Free energy of the Ising model with couplings of both signs on the bilayer trellis lattice with two types of bond

The infinite bilayer trellis lattice has sites A, B, C and D in each cell (x,y). With a bare letter meaning cell 0, the bonds of type 1 are the translates of A–A(1,0), A–B, A–C, A–C(−1,0), B–B(1,0), B–D, B–D(−1,0), C–C(1,0), C–D and D–D(1,0); those of type 2 are the translates of A–C(0,−1) and B–D(0,−1). Each site has a spin + or −, and δᵢⱼ is 1 for equal spins and 0 otherwise. The Boltzmann weight has a factor (10/11)^δᵢⱼ for each bond of type 1 and 2^δᵢⱼ for each bond of type 2. Up to a shift of the energy's zero, that is H = −ΣJσᵢσⱼ with βJ₁ = −0.048 and βJ₂ = 0.347. Z sums these weights on a box of N sites with free boundaries. Bound p = lim (ln Z)/N, which is −βf per site.

Bounds are rounded outwards (lower ones down, upper ones up). Gaps and percentages come from the printed numbers.

The best product state found is uniform. By Gibbs–Bogoliubov, p is at least any state's entropy plus its mean log weight, here ln 2 + (5/4) ln(10/11) + (1/4) ln 2, so p ≥ 0.7472.

Order the sites by y, then x, then letter, and write the weight as a product of one factor W per site, which depends on that site and on a few earlier ones, its shield. Summing over the last site turns its W into a number R(shield), and so on backwards, so each site multiplies Z by between min R and max R. Moving a positive factor from some sites in one W to their translates in another leaves p unchanged, and can make R more even. Each site is numbered 0, and its shield 1, 2, … is the first k of its list, but always includes those before the semicolon, with which it interacts.
A: C(−1,0), A(−1,0), C(0,−1); C(1,−1), D(0,−1), D(−1,0), B(−1,0), D(1,−1), C(2,−1), D(2,−1)
B: A, D(−1,0), B(−1,0), D(0,−1); D(1,−1), D(2,−1), C(1,−1), C(−1,0), C(2,−1), D(3,−1)
C: A, C(−1,0); C(1,−1), D(−1,0), B, D(1,−1), C(2,−1), D(2,−1), C(−2,0), C(3,−1)
D: C, B, D(−1,0); D(1,−1), D(2,−1), C(1,−1), C(−1,0), D(−2,0), C(2,−1), D(3,−1)
Shield states are listed up to reversing all spins.

With nothing moved, only the sites that interact with site 0 matter.
A: W = (10/11)^(δ₀₁ + δ₀₂) · 2^δ₀₃, so R(+++) = 200/121 + 1 = 321/121, R(++−) = 100/121 + 2 = 342/121, R(+−+) = R(+−−) = 20/11 + 10/11 = 30/11.
B: W = (10/11)^(δ₀₁ + δ₀₂ + δ₀₃) · 2^δ₀₄, so R(++++) = 1.503 + 1 = 2.503, R(+++−) = 0.751 + 2.000 = 2.751, R(++−+) = R(+−++) = R(+−−−) = 1.653 + 0.909 = 2.562, R(++−−) = R(+−+−) = R(+−−+) = 0.8264 + 1.8182 ≈ 2.645.
C: W = (10/11)^(δ₀₁ + δ₀₂), so R(++) = 100/121 + 1 = 221/121, R(+−) = 2×10/11 = 20/11.
D: W = (10/11)^(δ₀₁ + δ₀₂ + δ₀₃), so R(+++) = 0.751 + 1 = 1.751, R(++−) = R(+−+) = R(+−−) = 0.8264 + 0.9091 ≈ 1.736.
Hence, rounding outwards, 321/121 × 2.502 × 20/11 × 1.735 ≤ e^(4p) ≤ 342/121 × 2.752 × 221/121 × 1.752, and 0.760 ≤ p ≤ 0.804.

At k = 3, move factors from 1,3 of A to 0,3 of C.
A: W = (10/11)^(δ₀₁ + δ₀₂) · 2^δ₀₃ · (26/25)^δ₁₃, so R(+++) = 1.719 + 1.040 = 2.759, R(++−) = 0.826 + 2.000 = 2.826, R(+−+) = 1.891 + 0.945 = 2.836, R(+−−) = 0.909 + 1.818 = 2.727.
B: W = (10/11)^(δ₀₁ + δ₀₂ + δ₀₃) · 2^δ₀₄, so R(++++) = 1.503 + 1 = 2.503, R(+++−) = 0.751 + 2.000 = 2.751, R(++−+) = R(+−++) = R(+−−−) = 1.653 + 0.909 = 2.562, R(++−−) = R(+−+−) = R(+−−+) = 0.8264 + 1.8182 ≈ 2.645.
C: W = (10/11)^(δ₀₁ + δ₀₂) · (25/26)^δ₀₃, so R(+++) = 0.795 + 1 = 1.795, R(++−) = 0.826 + 0.962 = 1.788, R(+−+) = R(+−−) = 0.874 + 0.909 = 1.783.
D: W = (10/11)^(δ₀₁ + δ₀₂ + δ₀₃), so R(+++) = 0.751 + 1 = 1.751, R(++−) = R(+−+) = R(+−−) = 0.8264 + 0.9091 ≈ 1.736.
Hence, rounding outwards, 2.727 × 2.502 × 1.783 × 1.735 ≤ e^(4p) ≤ 2.837 × 2.752 × 1.795 × 1.752, and 0.762 ≤ p ≤ 0.801.

At k = 4, move factors from 2,3 of A to 0,4 of A; 1,3 of A to 0,3 of C; 3,4 of A to 2,0 of C; 2,3 of B to 0,2 of D; 2,4 of B to 0,4 of D and 3,4 of B to 2,4 of D.
A: W = (10/11)^(δ₀₁ + δ₀₂) · 2^δ₀₃ · (29/30)^(δ₀₄ − δ₁₃ − δ₂₃) · (79/78)^δ₃₄, so R(++++) = 1.732 + 1.084 = 2.816, R(+++−) = 1.769 + 1.034 = 2.803, R(++−+) = 0.799 + 2.000 = 2.799, R(++−−) = 0.837 + 1.958 = 2.795, R(+−++) = R(+−−−) = 1.8415 + 0.9525 = 2.794, R(+−+−) = R(+−−+) = 1.881 + 0.909 = 2.790.
B: W = (10/11)^(δ₀₁ + δ₀₂ + δ₀₃) · 2^δ₀₄ · (99/100)^δ₂₃ · (30/29)^δ₂₄ · (59/58)^δ₃₄, so R(++++) = 2.607, R(+++−) = 2.724, R(++−+) = 2.650, R(++−−) = 2.690, R(+−++) = 1.681 + 0.925 = 2.606, R(+−+−) = 0.855 + 1.881 = 2.736, R(+−−+) = 2.618, R(+−−−) = 2.669.
C: W = (10/11)^(δ₀₁ + δ₀₂) · (29/30)^δ₀₃ · (78/79)^δ₀₂, so R(++++) = R(+++−) = 0.789 + 1 = 1.789, R(++−+) = R(++−−) = 0.816 + 0.967 = 1.783, R(+−++) = R(+−+−) = 0.8788 + 0.8976 ≈ 1.776, R(+−−+) = R(+−−−) = 0.909 + 0.868 = 1.777.
D: W = (10/11)^(δ₀₁ + δ₀₂ + δ₀₃) · (100/99)^δ₀₂ · (29/30)^δ₀₄ · (58/59)^δ₂₄, so R(++++) = 0.721 + 0.983 = 1.704, R(+++−) = 0.759 + 0.967 = 1.726, R(++−+) = R(+−−−) = 0.793 + 0.894 = 1.687, R(++−−) = R(+−−+) = 0.835 + 0.879 = 1.714, R(+−++) = 0.799 + 0.918 = 1.717, R(+−+−) = 0.812 + 0.873 = 1.685.
Hence, rounding outwards, 2.789 × 2.606 × 1.776 × 1.685 ≤ e^(4p) ≤ 2.816 × 2.736 × 1.789 × 1.726, and 0.769 ≤ p ≤ 0.793.

Next, arbitrary moved factors are optimized for each side separately, the lower one by a local search. The upper bound is then the Markov entropy decomposition, which replaces the entropy per site by that of a site given its shield. Gaps are relative to Δ = p − 0.7473, the gain over uniformly random states, which is 0.0324 at the midpoint of the best bounds.
k | shield states | p ≥ | p ≤ | gap/Δ | time
2 | 18 | 0.767 | 0.792 | 77% | 0.07 s
3 | 20 | 0.767 | 0.792 | 77% | 0.07 s
4 | 32 | 0.771 | 0.789 | 56% | 0.09 s
5 | 64 | 0.7785 | 0.7810 | 7.7% | 0.1 s
6 | 128 | 0.7787 | 0.7807 | 6.2% | 0.2 s
7 | 256 | 0.77927 | 0.78005 | 2.4% | 0.3 s
8 | 512 | 0.77949 | 0.77987 | 1.2% | 0.4 s
9 | 1,024 | 0.77959 | 0.77973 | 0.43% | 1 s
10 | 2,048 | 0.779631 | 0.779695 | 0.20% | 4 s

The Bethe approximation, 0.779580, lies 0.16% of Δ below the best lower bound. At k = 8, the upper bound is 0.804 with nothing moved, no better with one-site factors, 0.77989 with pairs, no better with triples and 0.77987 with four-site factors, as with all factors.

The local distribution that attains the k = 10 upper bound has, uncertified, ⟨δᵢⱼ⟩ = 0.475 on type 1 and ⟨δᵢⱼ⟩ = 0.668 on type 2, against 0.500 and 0.500 in the product state. With the weight 2^(δᵢⱼ) changed to w^(δᵢⱼ), w = 40/21 gives p ≤ 0.763541 and w = 21/10 gives p ≤ 0.796114. As p is convex in ln w, with slope (1/2)⟨δᵢⱼ⟩ on type 2, chords to p ≥ 0.779631 prove 0.659 ≤ ⟨δᵢⱼ⟩ ≤ 0.676, averaged over bonds of type 2.